Raising a lower bound with T1 and T2 operators, a few at a time: 6 electrons in 5 orbitals of hydrogen peroxide

Hydrogen peroxide (H₂O₂, SMILES OO, with its heavy atoms numbered from the left). Bond lengths in Å: O1–O2 1.42; O1–H3 0.96. We keep 6 electrons in 5 localized RHF/cc-pVDZ orbitals, and freeze the other 12. Filled in the mean field: 1 = σ(O1–H3), 2 = sp(O1), 3 = σ(O1–O2). Empty: 4 = σ*(O1–O2), 5 = σ*(O1–H3).

Let a_p and b_p remove an up and a down electron from orbital p, and E_pq = a_p†a_q + b_p†b_q. Then H = Σ h_pq E_pq + ½ Σ (pq|rs) (E_pq E_rs − δ_qr E_ps) is defined by these rounded integrals, with h_pq = h_qp and (pq|rs) = (qp|rs) = (rs|pq). Any others are set to zero. That can drop small repulsion integrals, apart from their mean field, which we add to h. With that and the rounding, this H is only a model of the active space. Energies are in millihartree.
h11 = −4039, h22 = −3964, h33 = −3679, h44 = −2947, h55 = −2586, h12 = −318, h13 = −226, h14 = −59, h15 = −624, h23 = −240, h24 = −46, h25 = 14, h34 = −626, h35 = 28, h45 = 45
(11|11) = 876, (11|22) = 582, (11|33) = 521, (11|44) = 528, (11|55) = 710, (22|22) = 906, (22|33) = 546, (22|44) = 573, (22|55) = 516, (33|33) = 750, (33|44) = 704, (33|55) = 442, (44|44) = 713, (44|55) = 449, (55|55) = 665
(12|12) = 24, (13|13) = 30, (14|14) = 31, (15|15) = 174, (23|23) = 37, (24|24) = 56, (25|25) = 39, (34|34) = 223, (35|35) = 15, (45|45) = 18
(11|12) = 29, (11|13) = 15, (11|14) = 15, (11|15) = 104, (11|23) = −12, (11|24) = −27, (11|25) = 52, (11|34) = 160, (11|35) = 17, (11|45) = −2, (22|12) = 14, (22|13) = −13, (22|14) = −24, (22|15) = 164, (22|23) = 10, (22|24) = −16, (22|25) = −50, (22|34) = 189, (22|35) = −35, (22|45) = −47, (33|13) = 45, (33|14) = 39, (33|15) = 112, (33|23) = 44, (33|24) = 62, (33|25) = −22, (33|35) = −2, (44|12) = 9, (44|13) = 31, (44|14) = 28, (44|15) = 126, (44|23) = 26, (44|24) = 45, (44|25) = −16, (44|35) = −6, (44|45) = −6, (55|12) = 9, (55|14) = 4, (55|15) = 20, (55|23) = −3, (55|24) = −16, (55|25) = 43, (55|34) = 124, (55|35) = 15, (55|45) = −7
(12|13) = −9, (12|14) = −12, (12|15) = 26, (12|23) = −16, (12|24) = −22, (12|25) = 19, (12|34) = 12, (12|35) = −4, (12|45) = −6, (13|14) = 29, (13|15) = 14, (13|23) = 10, (13|24) = 16, (13|25) = −5, (13|34) = 7, (13|35) = 13, (13|45) = 17, (14|15) = 7, (14|23) = 12, (14|24) = 18, (14|25) = −5, (14|35) = 15, (14|45) = 19, (15|23) = 3, (15|24) = −3, (15|25) = −17, (15|34) = 70, (15|35) = −13, (15|45) = −8, (23|24) = 42, (23|25) = −22, (23|34) = 19, (23|35) = −2, (23|45) = 2, (24|25) = −25, (24|34) = −11, (24|45) = 6, (25|34) = −4, (25|35) = 6, (34|45) = −8, (35|45) = 15

E₀ is the lowest energy of this finite-basis H for N↑ = 3 up and N↓ = 3 down electrons. Write u_p = a_p†a_p and d_p = b_p†b_p for the occupations. ⟨H⟩ is linear in the moments, the expectation values of normal-ordered products, which make up the reduced density matrices (RDMs). As H is real, we can take the state to be real, so that a product and its adjoint have the same moment. We also average every state over exchanging up and down, so that ⟨d1⟩ = ⟨u1⟩ and so on. Minimizing ⟨H⟩ over all values of the moments that meet a chosen set of necessary conditions is a semidefinite program, and gives a lower bound (the variational 2-RDM method, or bootstrap).

The N-representability conditions that we impose are:
- Sum rules: ⟨(N↑ − 3)X⟩ = ⟨(N↓ − 3)X⟩ = 0, where X is 1, a_p†a_q or b_p†b_q.
- The square O†O has ⟨O†O⟩ ≥ 0 for every real combination O of the operators in a chosen basis, so that their moment matrix ⟨A†B⟩ is positive semidefinite. It has a block for each way of changing N↑ and N↓, up to exchanging them: a†a (with b†b and 1), a†b, aa, ba, a†a†, a†b†, a and a†. Complete blocks give the P (pair), Q (hole pair) and G (particle–hole) conditions.

For a cubic operator O, the three-body terms cancel in the anticommutator {O†, O} = O†O + OO†, which we take as its square. So ⟨{O†, O}⟩ ≥ 0 is one more condition on the same moments (Erdahl). Cubic operators in the basis get blocks of their own, with entries ⟨{A†, B}⟩. The blocks are a†aa (with b†ba) and b†aa, which if complete give the T2 condition, and aaa and baa, which give T1.

This H is small enough to diagonalize, so we do that first. To make a trial state, we take the main kets of the exact lowest state, and optimize and round their amplitudes. This trial state, which we don't normalize, gives an upper bound. In its kets, pq creates the singlet pair a_p†b_q† + a_q†b_p†, and pp creates a_p†b_p†.
ψ = 1000|11 22 33⟩ − 147|11 22 44⟩ − 87|22 33 55⟩ − 30|11 33 44⟩ − 28|11 23 44⟩ − 23|12 33 55⟩ − 20|11 33 55⟩ − 17|15 22 34⟩ + 15|22 44 55⟩ + 12|11 33 45⟩ + 12|13 22 45⟩ − 12|13 22 55⟩ − 11|22 33 44⟩ − 9|13 22 44⟩ − 8|15 22 33⟩ − 6|11 22 55⟩ + 6|11 24 33⟩ + 6|11 25 33⟩ + 5|12 33 44⟩ + 4|11 25 34⟩ + 4|12 44 55⟩ + 3|11 23 55⟩ + 3|11 44 55⟩ − 3|12 33 45⟩ − 3|22 33 45⟩ + 3|23 44 55⟩ + 3|33 44 55⟩ − 2|11 35 44⟩ + 2|15 22 44⟩ − 2|22 34 55⟩ − |13 25 44⟩ − |14 33 55⟩ + |22 35 44⟩
Its energy is U ≈ −14477.692, and its correlation energy, counted from its first ket, is 60. The orbitals hold 1.98, 1.99, 1.95, 0.05 and 0.02 electrons, each rounded separately. By the gap we mean U minus the lower bound, and by a gain or loss a rise or fall of the lower bound. We also use E₀ to judge our progress and decide when to stop.

We start with every linear and quadratic operator in the basis. The bound is then −14479.887.

At each step we look for single operators or small groups that would rule out the current minimizer, and shortlist them, mainly by cheap estimates that use ψ. We try each candidate by solving again, and keep the one that raises the bound most per operator. Those that we show or work through are picked afterwards: the winner, and a sample that favours large gains and violations. Choices are made before rounding, and ties or very near ties are broken arbitrarily. Gains, losses and computed bounds follow from the rounded gaps, so a very small gain or loss shows as zero. Moments, matrix entries, weights and other diagnostics are each rounded from unrounded values, so they can disagree in the last digits, or show as zero when small. Numbers are computed in floating point unless they are called proved. Proved bounds are rounded outwards, and the windows between them come from the printed numbers, as do percentages. By the minimizer we mean the optimal moments, taken near their analytic centre if they aren't unique.

The dual solution is a certificate: it writes ⟨H⟩ as the bound plus nonnegative terms, such as weighted squares. A term's slack is its value in ψ, so the slacks add up to the gap and show where the bound, or ψ, falls short. In a tight certificate, an operator's square can therefore have a large weight only if the operator nearly annihilates ψ. A certificate's split into squares isn't unique, so squares that we quote in different places can come from different splits.

Step 1. The gap is 2.195. We try 24 candidates, and show 7.
Slack in each block or other part of the certificate, leaving out any that rounds to zero: a†a 1.27, a†b 0.27, ba 0.07, a†a† 0.22, a†b† 0.37.
Terms with most slack, taking at most one from each block: the square of u1 + d1 − 0.85 a1†a3 − 1.01 + … with weight 72 has 0.5; the square of a3†a4† − 0.5 a1†a5† + 0.12 a1†a4† − 0.07 a1†a2† + … with weight 407 has 0.17; the square of a2†b2† + 0.39 a1†b1† + 0.26 a1†b2† + 0.26 a2†b1† + … with weight 291 has 0.12.
The off-diagonal moments that lower the minimizer's energy most, relative to ψ, are ⟨a1†b3†b4a5⟩ = −0.034 (−0.028 in ψ; coefficient 280 in ⟨H⟩, counting every term with this moment), ⟨a1†b1†b5a5⟩ = −0.090 (−0.086 in ψ; coefficient 348 in ⟨H⟩), ⟨d2a3†a4⟩ = −0.0009 (0.0004 in ψ; coefficient 756 in ⟨H⟩) and ⟨d1a3†a4⟩ = −0.0010 (0.0003 in ψ; coefficient 640 in ⟨H⟩).
Gains from some candidates: a1†a4a3, b3†b5a3 and b5†b4a4 → 0.067; b1†a5a1, b1†a5a2 and b3†a4a1 → 0.182; b1†a5a1, b1†a4a3 and b4†a5a4 → 0.105; b1†a5a1 and b4†a5a4 → 0.017; b3†a5a1 and b5†a5a4 → 0.112; b4†a5a3 and b5†a5a1 → 0.053; b4a5a1, b4a4a3 and b1a5a4 → 0.037.
A larger group can help where its members can't. So when progress is slow, we may also add many of a block's operators at once, and repeatedly drop those that the certificate needs least. Of the groups along the way that are small enough for one step (never over 14) and keep over 15% of the gain that the pruning starts with, we take the one that gains most per operator. Blocks that are hardly violated or lack fewer than four operators are left out. A dash means that the operators added gain too little to be worth pruning, or that pruning left no such group. In block a†aa the pruning starts from only 64 of the missing operators.
block | lowest eigenvalue if complete | missing operators | gain from all | group left by pruning | its gain | per operator
a†aa | −0.0040 | 175 | 2.123 | a1†a4a3, u2a5, u3a5, u4a5, d2a5, b3†b1a4, d3a5, d4a5, b5†b4a4 | 0.295 | 0.033
b†aa | −0.0022 | 50 | 1.906 | b1†a5a1, b1†a4a3, b3†a4a1, b5†a2a1 | 0.357 | 0.089
baa | −0.0021 | 50 | 1.530 | b1a3a1, b4a5a1, b2a3a2, b4a4a2, b4a4a3, b1a5a4 | 0.301 | 0.050
We keep b1†a5a1, b1†a4a3, b3†a4a1 and b5†a2a1.

Step 2. The gap is 1.838. We try 48 candidates, and show 4.
Gains from some candidates: b3†a4a3 → 0.007; b3†a5a3, b4†a5a4 and b5†a4a3 → 0.072; b4†a5a4 → 0.045; b5†a5a4 → 0.004.
We again add many operators at once and prune them. In block a†aa the pruning starts from only 64 of the missing operators.
block | lowest eigenvalue if complete | missing operators | gain from all | group left by pruning | its gain | per operator
a†aa | −0.0037 | 175 | 1.766 | u3a1, u5a1, d3a1, b4†b1a5, b4†b3a5, d5a1, b5†b1a5 | 0.065 | 0.0093
b†aa | −0.0022 | 46 | 1.549 | b1†a4a1, b1†a5a2, b1†a5a3, b2†a5a1, b2†a4a3, b3†a5a1, b3†a4a2, b3†a5a3, b4†a2a1, b4†a3a1, b4†a3a2, b5†a3a1, b5†a3a2, b5†a5a4 | 0.644 | 0.046
baa | −0.0022 | 50 | 1.173 | b2a2a1, b1a3a1, b5a4a1, b4a5a1, b5a5a1, b2a3a2, b3a3a2, b4a4a2, b5a5a2, b4a4a3, b5a5a3, b1a5a4 | 0.233 | 0.019
We keep b1†a4a1, b1†a5a2, b1†a5a3, b2†a5a1, b2†a4a3, b3†a5a1, b3†a4a2, b3†a5a3, b4†a2a1, b4†a3a1, b4†a3a2, b5†a3a1, b5†a3a2 and b5†a5a4.

If a square averages to −v at the minimizer, forcing it up to zero should raise the bound by about kv²/2, where k is its stiffness. A new operator often gains more than that, since it allows other squares too. One extra solve gives the stiffness of every square: 1/k = gᵀ(∇²Φ)⁻¹g, where g is the gradient of that average with respect to the independent moments, and Φ = −μ Σ log det is the interior-point solver's barrier, summed over the blocks and scalar inequalities, at the central path's point with μ = gap/200.

Step 3. The gap is 1.194. We try 30 candidates, and show 7.
Terms with most slack: the square of a3†a4 + b3†b4 − 0.29 u3 + 0.3 + … with weight 388 has 0.27; the square of b2†a4a3 + 0.84 b3†a5a1 + 0.81 b1†a4a1 − 0.56 b5†a5a4 + … with weight 196 has 0.09.
(a) The minimizer has ⟨a1†a4†a5a3⟩ = −0.0076 (−0.0067 in ψ; coefficient −212 in ⟨H⟩) and ⟨a1†b3†b1a3⟩ = 0.00121 (0.00089 in ψ; coefficient 60 in ⟨H⟩). For A = b3†a5a3, B = b1†a5a1, C = b2†a5a3 and D = b3†a4a1,
⟨{A†, A}⟩ = ⟨u3⟩ + ⟨u3u5⟩ − ⟨u3d3⟩ − ⟨u3d5⟩ = 0.002807
⟨{A†, B}⟩ = −⟨a1†b3†b1a3⟩ = −0.00121, ⟨{B†, B}⟩ = ⟨u1⟩ + ⟨u1u5⟩ − ⟨u1d1⟩ − ⟨u1d5⟩ = 0.00120
⟨{A†, C}⟩ = ⟨a2†a3⟩ − ⟨d3a2†a3⟩ − ⟨d5a2†a3⟩ = 0.00433, ⟨{B†, C}⟩ = −⟨a1†b2†b1a3⟩ = −0.00006, ⟨{C†, C}⟩ = ⟨u2⟩ − ⟨u2d3⟩ − ⟨u2d5⟩ + ⟨u3u5⟩ = 0.0229
⟨{A†, D}⟩ = ⟨a1†a4†a5a3⟩ = −0.00762, ⟨{B†, D}⟩ = −⟨a1†b4†b5a3⟩ = 0.00321, ⟨{C†, D}⟩ = 0, ⟨{D†, D}⟩ = ⟨u3⟩ + ⟨u1u4⟩ − ⟨u1d3⟩ − ⟨u3d4⟩ = 0.0295
So O = A + 0.4B − 0.2C + 0.2D has ⟨{O†, O}⟩ = −0.00013, against 0.00028 in ψ.
Adding b2†a5a3 would give the enlarged matrix the lowest eigenvalue −0.00038, whose eigenvector's square has stiffness 1100000, which suggests a gain of 0.079. It gains 0.073.
(b) The minimizer has ⟨u4d5⟩ = 0.0026 (0.0014 in ψ) and ⟨a1†b4†b1a4⟩ = −0.0009 (−0.0004 in ψ; coefficient 62 in ⟨H⟩). For A = b4†a5a4, B = b1†a5a1 and C = b1†a5a2,
⟨{A†, A}⟩ = ⟨u4⟩ + ⟨u4u5⟩ − ⟨u4d4⟩ − ⟨u4d5⟩ = 0.00048
⟨{A†, B}⟩ = −⟨a1†b4†b1a4⟩ = 0.00089, ⟨{B†, B}⟩ = ⟨u1⟩ + ⟨u1u5⟩ − ⟨u1d1⟩ − ⟨u1d5⟩ = 0.0012
⟨{A†, C}⟩ = −⟨a1†b4†b2a4⟩ = −0.0003, ⟨{B†, C}⟩ = −⟨d1a1†a2⟩ + ⟨u5a1†a2⟩ = 0.0023, ⟨{C†, C}⟩ = ⟨u1⟩ − ⟨u1d2⟩ − ⟨u1d5⟩ + ⟨u2u5⟩ = 0.010
So O = A − 0.9B + 0.2C has ⟨{O†, O}⟩ = −0.00070, against 0.00028 in ψ.
Adding b4†a5a4 would give eigenvalue −0.00064 and stiffness 120000, so we expect 0.025. It gains 0.041.
Gains from other candidates: b1†a3a2 → 0.007; b2†a5a2 → 0.071; b4†a4a3 → 0.021; b5†a4a3 → 0.017; b4a5a1 and b1a5a4 → 0.000.
We keep b2†a5a3, which takes two electrons from σ(O1–O2) and σ*(O1–H3) and puts one into sp(O1). The new certificate has b2†a5a3 in the square of b3†a5a3 + 0.53 b3†a4a1 − 0.48 b1†a4a1 − 0.16 b2†a5a3 + …, with weight 189, and its cross terms with b2†a5a3 supply 62 of the coefficient 176 of ⟨d3a2†a3⟩ in ⟨H⟩.

Step 4. The gap is 1.121. We try 31 candidates, and show 9.
The minimizer has ⟨u4d5⟩ = 0.0025 (0.0014 in ψ) and ⟨u5d5⟩ = 0.0099 (0.0093 in ψ). For A = b5†a5a4, B = b1†a5a3, C = b1†a5a4 and D = b5†a3a1,
⟨{A†, A}⟩ = ⟨u5⟩ + ⟨u4u5⟩ − ⟨u4d5⟩ − ⟨u5d5⟩ = 0.000521
⟨{A†, B}⟩ = −⟨a1†b4†b3a5⟩ = −0.00369, ⟨{B†, B}⟩ = ⟨u1⟩ − ⟨u1d3⟩ − ⟨u1d5⟩ + ⟨u3u5⟩ = 0.0295
⟨{A†, C}⟩ = ⟨a1†a5⟩ − ⟨d4a1†a5⟩ − ⟨d5a1†a5⟩ = −0.0097, ⟨{B†, C}⟩ = −⟨d1a3†a4⟩ + ⟨u5a3†a4⟩ = 0.001, ⟨{C†, C}⟩ = ⟨u1⟩ − ⟨u1d4⟩ − ⟨u1d5⟩ + ⟨u4u5⟩ = 0.96
⟨{A†, D}⟩ = ⟨a1†a3†a5a4⟩ = 0.0156, ⟨{B†, D}⟩ = ⟨a1†b1†b5a5⟩ = −0.088, ⟨{C†, D}⟩ = 0, ⟨{D†, D}⟩ = ⟨u5⟩ + ⟨u1u3⟩ − ⟨u1d5⟩ − ⟨u3d5⟩ = 0.97
So O = A + 0.1B + 0.01C − 0.01D has ⟨{O†, O}⟩ = −0.000057, against 0.000082 in ψ.
Adding b1†a5a4 would give eigenvalue −0.00014 and stiffness 4700000, so we expect 0.046. It gains 0.056.
Other candidates:
add | lowest eigenvector of the enlarged matrix | eigenvalue −v | eigenvector's square in ψ | k | kv²/2 | gain
b2†a2a1 | 0.7 b1†a5a1 + 0.3 b1†a4a1 − 0.3 b3†a5a1 − 0.2 b2†a2a1 + … | −0.000061 | 0.00017 | 2600000 | 0.005 | 0.013
b2†a3a1 | 0.6 b5†a5a4 + 0.5 b2†a5a1 − 0.4 b3†a5a1 − 0.1 b2†a3a1 + … | −0.000035 | 0.00012 | 8700000 | 0.005 | 0.010
b2†a5a2 | 0.6 b2†a5a2 + 0.5 b3†a5a3 + 0.3 b2†a5a1 + 0.3 b1†a5a1 + … | −0.00015 | 0.000051 | 1200000 | 0.014 | 0.020
b3†a2a1 | 0.6 b1†a5a1 + 0.4 b2†a5a1 + 0.3 b1†a5a2 + 0.05 b3†a2a1 + … | −0.000052 | 0.00013 | 7400000 | 0.010 | 0.020
b4†a5a3 | 0.6 b3†a5a3 + 0.5 b2†a5a1 − 0.3 b3†a5a1 + 0.04 b4†a5a3 + … | −0.000036 | 0.000082 | 6800000 | 0.004 | 0.009
b4†a5a4 | 0.7 b4†a5a4 − 0.5 b1†a5a1 + 0.3 b2†a5a1 − 0.2 b5†a5a4 + … | −0.00068 | 0.000037 | 110000 | 0.025 | 0.052
b5†a4a1 | 0.7 b5†a5a4 + 0.3 b1†a4a3 + 0.3 b1†a4a1 − 0.08 b5†a4a1 + … | −0.00020 | 0.00015 | 2600000 | 0.052 | 0.062
b4a5a1, b1a5a4 | 0.8 b1a5a4 + 0.7 b4a5a1 | −0.00010 | 0.00020 | 150000 | 0.001 | 0.001
We keep b5†a4a1, which takes two electrons from σ(O1–H3) and σ*(O1–O2) and puts one into σ*(O1–H3).

Step 5. The gap is 1.059. We try 29 candidates, and show 6.
Slack by part: a†a 0.57, a†b 0.08, ba 0.04, a†a† 0.04, a†b† 0.12, b†aa 0.21.
Gains from some candidates: b1†a3a1 → 0.009; b1†a5a4 → 0.042; b3†a3a2 → 0.015; b4†a5a1 → 0.027; b4†a5a4 → 0.037; b4a5a1, b1a5a2 and b1a5a4 → 0.000.
We again add many operators at once and prune them. In block a†aa the pruning starts from only 64 of the missing operators.
block | lowest eigenvalue if complete | missing operators | gain from all | group left by pruning | its gain | per operator
a†aa | −0.0016 | 175 | 0.987 | – | – | –
b†aa | −0.0011 | 30 | 0.770 | b1†a5a4, b2†a5a2, b4†a5a1, b4†a5a2, b4†a5a4 | 0.236 | 0.047
baa | −0.00083 | 50 | 0.542 | – | – | –
We keep b1†a5a4, b2†a5a2, b4†a5a1, b4†a5a2 and b4†a5a4.

Step 6. The gap is 0.823. We try 30 candidates, and show 10.
The minimizer has ⟨a4†b5†b4a5⟩ = 0.0002 (0.0008 in ψ; coefficient 36 in ⟨H⟩) and ⟨a1†a5⟩ = −0.0079 (−0.0071 in ψ; coefficient −2496 in ⟨H⟩). For A = b4†a4a1, B = b5†a5a1, C = b1†a5a1 and D = b4†a5a3,
⟨{A†, A}⟩ = ⟨u4⟩ + ⟨u1u4⟩ − ⟨u1d4⟩ − ⟨u4d4⟩ = 0.00227
⟨{A†, B}⟩ = −⟨a4†b5†b4a5⟩ = −0.00022, ⟨{B†, B}⟩ = ⟨u5⟩ + ⟨u1u5⟩ − ⟨u1d5⟩ − ⟨u5d5⟩ = 0.00081
⟨{A†, C}⟩ = −⟨a1†b4†b5a4⟩ = 0.00036, ⟨{B†, C}⟩ = ⟨a1†a5⟩ − ⟨d1a1†a5⟩ − ⟨d5a1†a5⟩ = −0.00041, ⟨{C†, C}⟩ = ⟨u1⟩ + ⟨u1u5⟩ − ⟨u1d1⟩ − ⟨u1d5⟩ = 0.00113
⟨{A†, D}⟩ = ⟨a1†a4†a5a3⟩ = −0.00729, ⟨{B†, D}⟩ = −⟨a1†b4†b5a3⟩ = 0.00282, ⟨{C†, D}⟩ = −⟨a1†b3†b1a4⟩ = 0.00020, ⟨{D†, D}⟩ = ⟨u4⟩ + ⟨u3u5⟩ − ⟨u3d4⟩ − ⟨u4d5⟩ = 0.0307
So O = A − B − 0.6C + 0.3D has ⟨{O†, O}⟩ = −0.00037, against 0.0013 in ψ.
Adding b4†a4a1, b4†a5a3 and b5†a5a1 would give eigenvalue −0.00066 and stiffness 220000, so we expect 0.048. They gain 0.134, and separately they gain 0.041, 0.033 and 0.062.
Other candidates:
add | eigenvector | −v | in ψ | k | kv²/2 | gain
b1†a3a1 | 0.5 b1†a3a1 + 0.4 b3†a5a3 − 0.4 b2†a4a3 − 0.4 b1†a4a1 + … | −0.00019 | 0.00017 | 360000 | 0.006 | 0.016
b1†a3a2 | 0.8 b1†a4a3 − 0.3 b1†a5a1 + 0.2 b5†a5a4 − 0.06 b1†a3a2 + … | −0.000032 | 0.000078 | 8200000 | 0.004 | 0.010
b2†a4a1 | 0.6 b1†a4a1 − 0.4 b1†a4a3 − 0.4 b2†a5a1 − 0.2 b2†a4a1 + … | −0.000091 | 0.000022 | 2900000 | 0.012 | 0.020
b3†a3a2 | 0.5 b2†a5a1 + 0.4 b1†a5a2 − 0.4 b3†a4a2 − 0.1 b3†a3a2 + … | −0.000033 | 0.000067 | 9400000 | 0.005 | 0.014
b3†a4a3 | 0.6 b3†a4a3 + 0.5 b3†a4a2 + 0.3 b5†a5a4 − 0.3 b3†a5a1 + … | −0.00013 | 0.000044 | 1000000 | 0.008 | 0.029
b4†a4a1 | 0.5 b4†a5a4 + 0.4 b4†a5a1 − 0.4 b3†a5a3 + 0.4 b4†a4a1 + … | −0.00024 | 0.000094 | 740000 | 0.021 | 0.041
b5†a5a1 | 0.5 b5†a5a1 − 0.5 b4†a5a4 − 0.3 b2†a5a1 − 0.3 b4†a5a1 + … | −0.00039 | 0.000087 | 430000 | 0.033 | 0.062
b5†a4a2 | 0.8 b5†a5a4 + 0.4 b1†a4a1 + 0.2 b2†a4a3 + 0.06 b5†a4a2 + … | −0.000059 | 0.00011 | 5500000 | 0.010 | 0.020
b5†a5a3 | 0.6 b4†a5a4 + 0.5 b5†a5a3 − 0.3 b3†a5a1 + 0.3 b4†a5a1 + … | −0.00015 | 0.00010 | 290000 | 0.003 | 0.014
We keep b5†a5a1, which takes two electrons from σ(O1–H3) and σ*(O1–H3) and puts one into σ*(O1–H3).

Step 7. The gap is 0.761. We try 29 candidates, and show 8.
The minimizer has ⟨a3†a5⟩ = 0.0014 (−0.0001 in ψ; coefficient 112 in ⟨H⟩) and ⟨a4†b5†b4a5⟩ = 0.0002 (0.0008 in ψ; coefficient 36 in ⟨H⟩). For A = b3†a5a1, B = b4†a4a1, C = b5†a5a1 and D = b4†a5a3,
⟨{A†, A}⟩ = ⟨u3⟩ + ⟨u1u5⟩ − ⟨u1d3⟩ − ⟨u3d5⟩ = 0.00031
⟨{A†, B}⟩ = −⟨a3†b4†b5a4⟩ = −0.00034, ⟨{B†, B}⟩ = ⟨u4⟩ + ⟨u1u4⟩ − ⟨u1d4⟩ − ⟨u4d4⟩ = 0.00221
⟨{A†, C}⟩ = ⟨a3†a5⟩ − ⟨d1a3†a5⟩ − ⟨d5a3†a5⟩ = 0.00019, ⟨{B†, C}⟩ = −⟨a4†b5†b4a5⟩ = −0.00022, ⟨{C†, C}⟩ = ⟨u5⟩ + ⟨u1u5⟩ − ⟨u1d5⟩ − ⟨u5d5⟩ = 0.00081
⟨{A†, D}⟩ = −⟨a1†b4†b3a3⟩ = 0.00030, ⟨{B†, D}⟩ = ⟨a1†a4†a5a3⟩ = −0.00718, ⟨{C†, D}⟩ = −⟨a1†b4†b5a3⟩ = 0.00284, ⟨{D†, D}⟩ = ⟨u4⟩ + ⟨u3u5⟩ − ⟨u3d4⟩ − ⟨u4d5⟩ = 0.0307
So O = A + B − 0.9C + 0.3D has ⟨{O†, O}⟩ = −0.00035, against 0.0012 in ψ.
Adding b4†a4a1 and b4†a5a3 would give eigenvalue −0.00045 and stiffness 150000, so we expect 0.015. They gain 0.072, and separately they gain 0.039 and 0.041.
Other candidates:
add | eigenvector | −v | in ψ | k | kv²/2 | gain
b1†a3a2 | 0.8 b1†a4a3 − 0.3 b1†a5a1 + 0.3 b5†a5a4 − 0.05 b1†a3a2 + … | −0.000023 | 0.000077 | 13000000 | 0.003 | 0.008
b2†a5a4 | 0.6 b4†a5a4 + 0.5 b5†a5a4 − 0.5 b2†a5a2 − 0.012 b2†a5a4 + … | −0.000095 | 0.000035 | 2100000 | 0.009 | 0.020
b3†a2a1 | 0.4 b1†a5a1 − 0.4 b3†a5a3 + 0.4 b4†a5a1 + 0.04 b3†a2a1 + … | −0.000037 | 0.00011 | 17000000 | 0.012 | 0.018
b4†a4a1 | 0.5 b4†a5a1 − 0.4 b3†a5a3 + 0.4 b4†a5a4 + 0.3 b4†a4a1 + … | −0.00024 | 0.00012 | 550000 | 0.016 | 0.039
b4†a4a3 | 0.6 b4†a4a3 + 0.4 b3†a5a3 + 0.4 b5†a5a4 − 0.4 b4†a5a4 + … | −0.00027 | 0.000059 | 250000 | 0.009 | 0.035
b4†a4a3, b5†a5a3 | 0.6 b4†a4a3 − 0.5 b5†a5a3 − 0.3 b4†a5a4 + 0.3 b5†a5a4 + … | −0.00055 | 0.00021 | 95000 | 0.014 | 0.054
b4†a5a3 | 0.7 b3†a5a3 − 0.3 b5†a5a1 + 0.3 b2†a5a1 + 0.08 b4†a5a3 + … | −0.00015 | 0.00010 | 2000000 | 0.023 | 0.041
We keep b4†a5a3, which takes two electrons from σ(O1–O2) and σ*(O1–H3) and puts one into σ*(O1–O2).

Step 8. The gap is 0.720. We try 24 candidates, and show 9.
Slack by part: a†a 0.29, a†b 0.04, ba 0.03, a†a† 0.04, a†b† 0.10, b†aa 0.22.
add | eigenvector | −v | in ψ | k | kv²/2 | gain
b1†a3a1 | 0.5 b1†a3a1 − 0.5 b1†a4a3 + 0.4 b3†a5a3 − 0.3 b1†a4a1 + … | −0.00014 | 0.00019 | 520000 | 0.005 | 0.016
b2†a4a2 | 0.6 b1†a4a1 + 0.5 b2†a4a2 + 0.4 b2†a4a3 − 0.3 b2†a5a1 + … | −0.00012 | 0.000024 | 3000000 | 0.022 | 0.027
b2†a5a4 | 0.6 b4†a5a4 + 0.5 b5†a5a4 − 0.5 b2†a5a2 − 0.013 b2†a5a4 + … | −0.00011 | 0.000031 | 2100000 | 0.013 | 0.028
b3†a3a1 | 0.6 b3†a5a1 − 0.4 b2†a4a3 − 0.3 b4†a5a1 − 0.3 b3†a3a1 + … | −0.000055 | 0.00010 | 1100000 | 0.002 | 0.007
b3†a5a2 | 0.5 b3†a5a2 − 0.4 b4†a5a4 − 0.4 b3†a4a2 − 0.3 b3†a5a3 + … | −0.000076 | 0.00014 | 1400000 | 0.004 | 0.011
b3†a5a4 | 0.6 b4†a5a1 − 0.5 b3†a5a3 + 0.4 b4†a5a4 + 0.022 b3†a5a4 + … | −0.00012 | 0.000081 | 2600000 | 0.019 | 0.037
b4†a4a1 | 0.6 b4†a4a1 − 0.4 b5†a5a1 + 0.4 b3†a5a1 + 0.3 b4†a5a1 + … | −0.00047 | 0.00017 | 160000 | 0.018 | 0.031
b4†a4a3 | 0.6 b4†a4a3 + 0.5 b3†a5a3 + 0.4 b5†a5a4 − 0.3 b4†a5a4 + … | −0.00033 | 0.000055 | 220000 | 0.012 | 0.037
b4†a4a3, b5†a5a3 | 0.5 b4†a4a3 − 0.5 b5†a5a3 − 0.4 b4†a5a4 + 0.3 b5†a5a4 + … | −0.00062 | 0.00019 | 95000 | 0.018 | 0.053
We keep b3†a5a4, which takes two electrons from σ*(O1–O2) and σ*(O1–H3) and puts one into σ(O1–O2).

Step 9. The gap is 0.683. We try 24 candidates, and show 7.
Terms with most slack: the square of a1†a5 + b1†b5 + 0.74 a3†a4 + 0.74 b3†b4 + … with weight 285 has 0.13; the square of b5†a5a4 − 0.93 b3†a5a3 − 0.86 b2†a4a3 + 0.85 b1†a5a2 + … with weight 136 has 0.07; the square of a2†b2† + 0.36 a1†b1† + 0.26 a1†b2† + 0.26 a2†b1† + … with weight 478 has 0.038.
add | eigenvector | −v | in ψ | k | kv²/2 | gain
b4†a4a3 | 0.6 b4†a4a3 + 0.6 b3†a5a3 + 0.3 b5†a5a4 − 0.3 b4†a5a4 + … | −0.00040 | 0.000063 | 190000 | 0.015 | 0.037
b2†a5a4 | 0.6 b4†a5a4 − 0.5 b2†a5a2 + 0.4 b5†a5a4 − 0.014 b2†a5a4 + … | −0.00013 | 0.000035 | 2000000 | 0.017 | 0.037
b3†a4a3 | 0.6 b3†a4a3 + 0.5 b3†a4a2 − 0.3 b3†a5a1 − 0.3 b3†a5a3 + … | −0.00012 | 0.000056 | 2500000 | 0.018 | 0.032
b4†a4a1 | 0.6 b4†a4a1 + 0.5 b3†a5a1 − 0.4 b5†a5a1 + 0.3 b4†a5a1 + … | −0.00050 | 0.00016 | 160000 | 0.020 | 0.027
b4†a4a2 | 0.5 b5†a5a4 + 0.5 b1†a4a3 − 0.4 b4†a5a4 − 0.2 b4†a4a2 + … | −0.000061 | 0.000067 | 1400000 | 0.003 | 0.010
b5†a4a2 | 0.8 b5†a5a4 + 0.3 b1†a4a3 + 0.3 b1†a4a1 + 0.04 b5†a4a2 + … | −0.000038 | 0.000089 | 6700000 | 0.005 | 0.012
b5†a4a3 | 0.5 b2†a4a3 + 0.5 b1†a4a1 − 0.4 b3†a5a3 − 0.1 b5†a4a3 + … | −0.000018 | 0.000070 | 6000000 | 0.001 | 0.004
We keep b4†a4a3, which takes two electrons from σ(O1–O2) and σ*(O1–O2) and puts one into σ*(O1–O2).

Step 10. The gap is 0.646. We try 23 candidates, and show 10.
add | eigenvector | −v | in ψ | k | kv²/2 | gain
b1†a3a1 | 0.4 b1†a3a1 − 0.4 b1†a4a3 − 0.4 b1†a4a1 − 0.4 b1†a5a1 + … | −0.000075 | 0.00014 | 740000 | 0.002 | 0.008
b1†a4a2 | 0.4 b4†a5a4 − 0.4 b5†a5a4 + 0.4 b2†a5a2 − 0.3 b1†a4a2 + … | −0.000032 | 0.000080 | 3800000 | 0.002 | 0.006
b2†a2a1 | 0.5 b2†a5a1 − 0.4 b4†a5a1 − 0.4 b1†a5a1 + 0.2 b2†a2a1 + … | −0.000054 | 0.00014 | 3900000 | 0.006 | 0.015
b2†a4a2 | 0.6 b1†a4a1 + 0.5 b2†a4a2 + 0.4 b2†a4a3 − 0.3 b2†a5a1 + … | −0.00015 | 0.000021 | 2600000 | 0.029 | 0.035
b2†a5a4 | 0.6 b4†a5a4 − 0.5 b2†a5a2 + 0.4 b5†a5a4 − 0.015 b2†a5a4 + … | −0.00015 | 0.000040 | 1700000 | 0.019 | 0.039
b3†a5a2 | 0.6 b3†a5a2 + 0.4 b4†a5a1 − 0.4 b3†a4a2 − 0.3 b3†a5a3 + … | −0.00010 | 0.00013 | 1200000 | 0.006 | 0.014
b3†a4a3 | 0.6 b3†a4a3 + 0.4 b3†a4a2 + 0.3 b4†a4a3 − 0.2 b3†a5a3 + … | −0.00014 | 0.000047 | 2400000 | 0.024 | 0.033
b4†a4a1 | 0.6 b4†a4a1 − 0.5 b5†a5a1 + 0.4 b4†a5a1 + 0.4 b4†a5a4 + … | −0.00036 | 0.00015 | 240000 | 0.016 | 0.027
b4†a4a2 | 0.6 b1†a4a3 − 0.4 b2†a5a2 − 0.3 b5†a5a1 − 0.2 b4†a4a2 + … | −0.000038 | 0.000067 | 1900000 | 0.001 | 0.004
b5†a5a3 | 0.6 b5†a5a3 − 0.5 b4†a4a3 − 0.3 b5†a5a4 + 0.3 b4†a5a1 + … | −0.00027 | 0.00024 | 180000 | 0.007 | 0.014
We keep b2†a5a4, which takes two electrons from σ*(O1–O2) and σ*(O1–H3) and puts one into sp(O1).

Step 11. The gap is 0.607. We try 23 candidates.
As a check, we then solve for each operator not yet in block b†aa, with these gains: b1†a2a1 → 0.006; b1†a3a1 → 0.005; b1†a3a2 → 0.004; b1†a4a2 → 0.005; b2†a2a1 → 0.012; b2†a3a1 → 0.006; b2†a4a1 → 0.030; b2†a3a2 → 0.010; b2†a4a2 → 0.046; b3†a2a1 → 0.013; b3†a3a1 → 0.010; b3†a3a2 → 0.014; b3†a5a2 → 0.019; b3†a4a3 → 0.033; b4†a4a1 → 0.022; b4†a4a2 → 0.004; b5†a4a2 → 0.010; b5†a5a2 → 0.005; b5†a4a3 → 0.003; b5†a5a3 → 0.014.
The best of these is also the best of our candidates. We keep b2†a4a2, which takes two electrons from sp(O1) and σ*(O1–O2) and puts one into sp(O1). To see why b2†a4a2 and b4†a3a2 go together, note that b2†a4a2|11 23 44⟩ = b4†a3a2|11 22 33⟩. These kets have amplitudes −28 and 1000 in ψ, so they cancel in b2†a4a2 + 0.028 b4†a3a2. Its square averages to 0.00064 in ψ, against 0.0014 for b2†a4a2 alone. The new certificate has b2†a4a2 in the square of b1†a4a1 + 0.71 b2†a4a2 + 0.65 b2†a4a3 − 0.41 b2†a5a2 + …, with weight 220.

Step 12. The gap is 0.561. We try 24 candidates, and show 8.
add | eigenvector | −v | in ψ | k | kv²/2 | gain
b1†a2a1 | 0.6 b2†a5a2 − 0.4 b1†a5a1 + 0.4 b2†a5a1 − 0.1 b1†a2a1 + … | −0.000022 | 0.000066 | 4100000 | 0.001 | 0.004
b1†a4a2 | 0.6 b1†a4a1 + 0.5 b1†a4a2 − 0.3 b2†a5a2 − 0.2 b3†a4a2 + … | −0.000050 | 0.00012 | 1500000 | 0.002 | 0.008
b2†a4a1 | 0.5 b2†a4a2 + 0.5 b2†a4a3 − 0.3 b1†a4a1 + 0.3 b2†a4a1 + … | −0.000090 | 0.000023 | 3100000 | 0.013 | 0.021
b3†a5a2 | 0.6 b3†a5a2 − 0.5 b4†a5a4 − 0.4 b3†a4a2 + 0.3 b4†a5a1 + … | −0.00013 | 0.00012 | 1200000 | 0.010 | 0.022
b3†a4a3 | 0.7 b3†a4a3 + 0.4 b3†a4a2 + 0.3 b4†a4a3 − 0.2 b3†a5a3 + … | −0.00010 | 0.000048 | 2500000 | 0.013 | 0.025
b4†a4a1 | 0.5 b4†a4a1 + 0.4 b4†a5a4 − 0.4 b5†a5a1 + 0.4 b4†a5a1 + … | −0.00020 | 0.00011 | 300000 | 0.006 | 0.014
b5†a5a2 | 0.7 b5†a5a4 + 0.4 b2†a4a3 + 0.3 b3†a5a3 − 0.2 b5†a5a2 + … | −0.000024 | 0.000040 | 2500000 | 0.001 | 0.004
b5†a5a3 | 0.6 b5†a5a3 − 0.4 b5†a5a4 − 0.4 b4†a4a3 + 0.3 b4†a5a1 + … | −0.00017 | 0.00016 | 240000 | 0.003 | 0.009
We keep b3†a4a3, which takes two electrons from σ(O1–O2) and σ*(O1–O2) and puts one into σ(O1–O2).

Step 13. The gap is 0.536. We try 21 candidates, and show 7.
add | eigenvector | −v | in ψ | k | kv²/2 | gain
b1†a3a2 | 0.5 b2†a4a3 + 0.5 b1†a4a3 + 0.3 b3†a5a3 − 0.04 b1†a3a2 + … | −0.000012 | 0.000035 | 21000000 | 0.002 | 0.004
b2†a4a1 | 0.5 b2†a4a2 − 0.4 b1†a4a1 + 0.4 b2†a4a3 + 0.3 b2†a4a1 + … | −0.00010 | 0.000021 | 4000000 | 0.020 | 0.032
b2†a3a2 | 0.7 b2†a4a3 − 0.4 b1†a5a2 − 0.3 b1†a5a1 − 0.2 b2†a3a2 + … | −0.000019 | 0.000057 | 8400000 | 0.002 | 0.005
b4†a4a1 | 0.5 b4†a4a1 + 0.4 b4†a5a1 + 0.4 b4†a5a4 − 0.4 b5†a5a1 + … | −0.00021 | 0.00010 | 280000 | 0.006 | 0.012
b5†a4a2 | 0.7 b5†a5a4 + 0.5 b1†a4a1 + 0.3 b2†a4a3 + 0.04 b5†a4a2 + … | −0.000029 | 0.000039 | 10000000 | 0.004 | 0.010
b5†a4a3 | 0.6 b4†a5a4 − 0.4 b3†a5a3 − 0.4 b3†a4a1 + 0.1 b5†a4a3 + … | −0.000015 | 0.000037 | 4400000 | <0.001 | 0.002
b5†a5a3 | 0.6 b5†a5a3 − 0.4 b4†a4a3 − 0.3 b5†a5a4 − 0.3 b3†a4a3 + … | −0.00021 | 0.00017 | 220000 | 0.005 | 0.011
We keep b2†a4a1, which takes two electrons from σ(O1–H3) and σ*(O1–O2) and puts one into sp(O1). Since b2†a4a1 puts an electron into the nearly full sp(O1), and its adjoint puts an electron into the nearly full σ(O1–H3), both nearly annihilate ψ, and its square averages to only 0.010 there. The new certificate has b2†a4a1 in the square of b2†a4a2 + 0.87 b2†a4a3 + 0.76 b1†a4a3 + 0.49 b2†a4a1 + …, with weight 157.

Step 14. The gap is 0.504. We try 19 candidates, and show 7.
Terms with most slack: the square of a1†a5 + b1†b5 + 0.82 a3†a4 + 0.82 b3†b4 + … with weight 245 has 0.12; the square of b3†a5a1 − 0.95 b4†a5a1 + 0.59 b1†a5a2 + 0.48 b1†a4a1 + … with weight 267 has 0.05; the square of a2†b2† + 0.22 a3†b3† + 0.21 a1†b2† + 0.21 a2†b1† + … with weight 703 has 0.030.
add | eigenvector | −v | in ψ | k | kv²/2 | gain
b1†a4a2 | 0.6 b1†a4a2 + 0.4 b2†a4a2 − 0.4 b3†a4a3 + 0.3 b2†a4a1 + … | −0.00011 | 0.000076 | 2600000 | 0.016 | 0.041
b2†a3a1 | 0.6 b1†a4a1 − 0.4 b2†a5a1 + 0.3 b3†a4a2 + 0.09 b2†a3a1 + … | −0.000013 | 0.000036 | 14000000 | 0.001 | 0.005
b3†a2a1 | 0.4 b3†a5a3 − 0.3 b4†a5a1 + 0.3 b3†a4a1 − 0.04 b3†a2a1 + … | −0.000024 | 0.000055 | 21000000 | 0.006 | 0.010
b4†a4a1 | 0.5 b4†a4a1 + 0.4 b4†a5a1 + 0.4 b4†a5a4 − 0.3 b5†a5a1 + … | −0.00015 | 0.000079 | 370000 | 0.004 | 0.012
b5†a4a2 | 0.7 b5†a5a4 + 0.4 b2†a4a2 + 0.3 b2†a4a3 + 0.04 b5†a4a2 + … | −0.000034 | 0.000038 | 7600000 | 0.004 | 0.012
b5†a4a2, b5†a4a3, b5†a5a3 | 0.5 b5†a5a3 + 0.5 b5†a4a3 − 0.4 b4†a4a3 − 0.4 b5†a5a4 + … | −0.00038 | 0.000079 | 200000 | 0.014 | 0.039
b5†a5a3 | 0.6 b5†a5a3 + 0.4 b3†a5a3 − 0.4 b4†a4a3 + 0.3 b2†a4a3 + … | −0.00022 | 0.00016 | 230000 | 0.006 | 0.013
We keep b1†a4a2, which takes two electrons from sp(O1) and σ*(O1–O2) and puts one into σ(O1–H3). Since b1†a4a2 puts an electron into the nearly full σ(O1–H3), and its adjoint puts an electron into the nearly full sp(O1), both nearly annihilate ψ, and its square averages to only 0.0018 there. The new certificate has b1†a4a2 in the square of b3†a4a3 − 0.78 b2†a5a1 − 0.78 b2†a4a3 − 0.77 b1†a4a2 + 0.59 b3†a4a2 + …, with weight 206, and its cross terms with b1†a4a2 supply −188 of the coefficient −904 of ⟨a1†a3⟩ in ⟨H⟩.

Step 15. The gap is 0.463. We try 19 candidates, and show 6.
Slack by part: a†a 0.192, a†b 0.016, ba 0.027, a†a† 0.012, a†b† 0.075, b†aa 0.141.
Gains from some candidates: b2†a2a1 → 0.010; b2†a3a1 → 0.003; b3†a5a2 → 0.013; b4†a4a1 → 0.010; b5†a4a2, b5†a4a3 and b5†a5a3 → 0.027; b5†a5a3 → 0.012.
We again add many operators at once and prune them. In block a†aa the pruning starts from only 64 of the missing operators.
block | lowest eigenvalue if complete | missing operators | gain from all | group left by pruning | its gain | per operator
a†aa | −0.00068 | 175 | 0.391 | – | – | –
b†aa | −0.00042 | 16 | 0.174 | b1†a3a1, b1†a3a2, b2†a2a1, b2†a3a1, b3†a2a1 | 0.071 | 0.014
baa | −0.00040 | 50 | 0.140 | – | – | –
We keep b1†a3a1, b1†a3a2, b2†a2a1, b2†a3a1 and b3†a2a1.

With 39 operators added, the bound is −14478.084 and the gap is 0.392. We stop here to keep the program small.

To judge what completing one block would gain, we can add up kv²/2 over the negative eigenvectors that it would have at the last minimizer:
block | lowest eigenvalue | Σ kv²/2 | gain
a†aa | −0.00045 | 0.46 | 0.320
b†aa | −0.00029 | 0.040 | 0.103
aaa | 0 | 0 | 0.000
baa | −0.00028 | 0.059 | 0.099
Completing every cubic block would leave a gap of 0.071.

To see which of the first 14 choices still matter, we take each out of the final basis in turn:
operators | gain when added | loss if removed now
b1†a5a1, b1†a4a3, b3†a4a1, b5†a2a1 | 0.357 | 0.371
b1†a4a1, b1†a5a2, b1†a5a3, b2†a5a1, b2†a4a3, b3†a5a1, b3†a4a2, b3†a5a3, b4†a2a1, b4†a3a1, b4†a3a2, b5†a3a1, b5†a3a2, b5†a5a4 | 0.644 | 1.108
b2†a5a3 | 0.073 | 0.012
b5†a4a1 | 0.062 | 0.038
b1†a5a4, b2†a5a2, b4†a5a1, b4†a5a2, b4†a5a4 | 0.236 | 0.313
b5†a5a1 | 0.062 | 0.075
b4†a5a3 | 0.041 | 0.060
b3†a5a4 | 0.037 | 0.045
b4†a4a3 | 0.037 | 0.040
b2†a5a4 | 0.039 | 0.045
b2†a4a2 | 0.046 | 0.052
b3†a4a3 | 0.025 | 0.046
b2†a4a1 | 0.032 | 0.059
b1†a4a2 | 0.041 | 0.041

Call an orbital full if it holds over 1.5 electrons in ψ, empty if under 0.5, and otherwise half-full. This is what the bound loses when a whole class of operators is taken out of the basis, leaving aside the constant and any linear operators:
takes electrons from | puts them into | operators | loss
full, full | full | 5 | 0.071
empty, full | full | 17 | 1.245
empty, empty | full | 3 | 0.127
full, full | empty | 6 | 0.639
empty, full | empty | 6 | 0.383
empty, empty | empty | 2 | 0.284

The sum-of-squares certificate for the conditions that we chose, rounded to rational numbers and verified in exact arithmetic, proves E₀ ≥ −14478.085. These are some of its main squares:
weight | operator | slack
369 | a1†a5 + 0.53 a3†a4 + 0.53 b3†b4 + 0.4 b1†b5 + … | 0.077
451 | b1†a4a1 + 0.39 b3†a5a1 + 0.29 b1†a5a3 + 0.22 b2†a4a2 + … | 0.014
432 | b2†a4a3 − 0.57 b1†a5a2 − 0.44 b1†a5a1 + 0.4 b4†a5a1 + … | 0.015
424 | b4†a5a4 − 0.52 b3†a5a3 − 0.38 b3†a4a1 + 0.24 b1†a4a3 + … | 0.008
362 | b3†a5a1 − 0.61 b4†a5a1 − 0.27 b5†a5a4 + 0.24 b1†a4a2 + … | 0.037
304 | b2†a5a1 + 0.72 b3†a5a3 − 0.6 b3†a4a2 − 0.55 b1†a4a3 + … | 0.025

With the trial state, we have proved −14478.085 ≤ E₀ ≤ −14477.691, a window of 0.394, or 0.66% of ψ's correlation energy. Our earlier diagonalization gave E₀ ≈ −14477.743, so the lower bound is off by 0.342 and the upper by 0.052.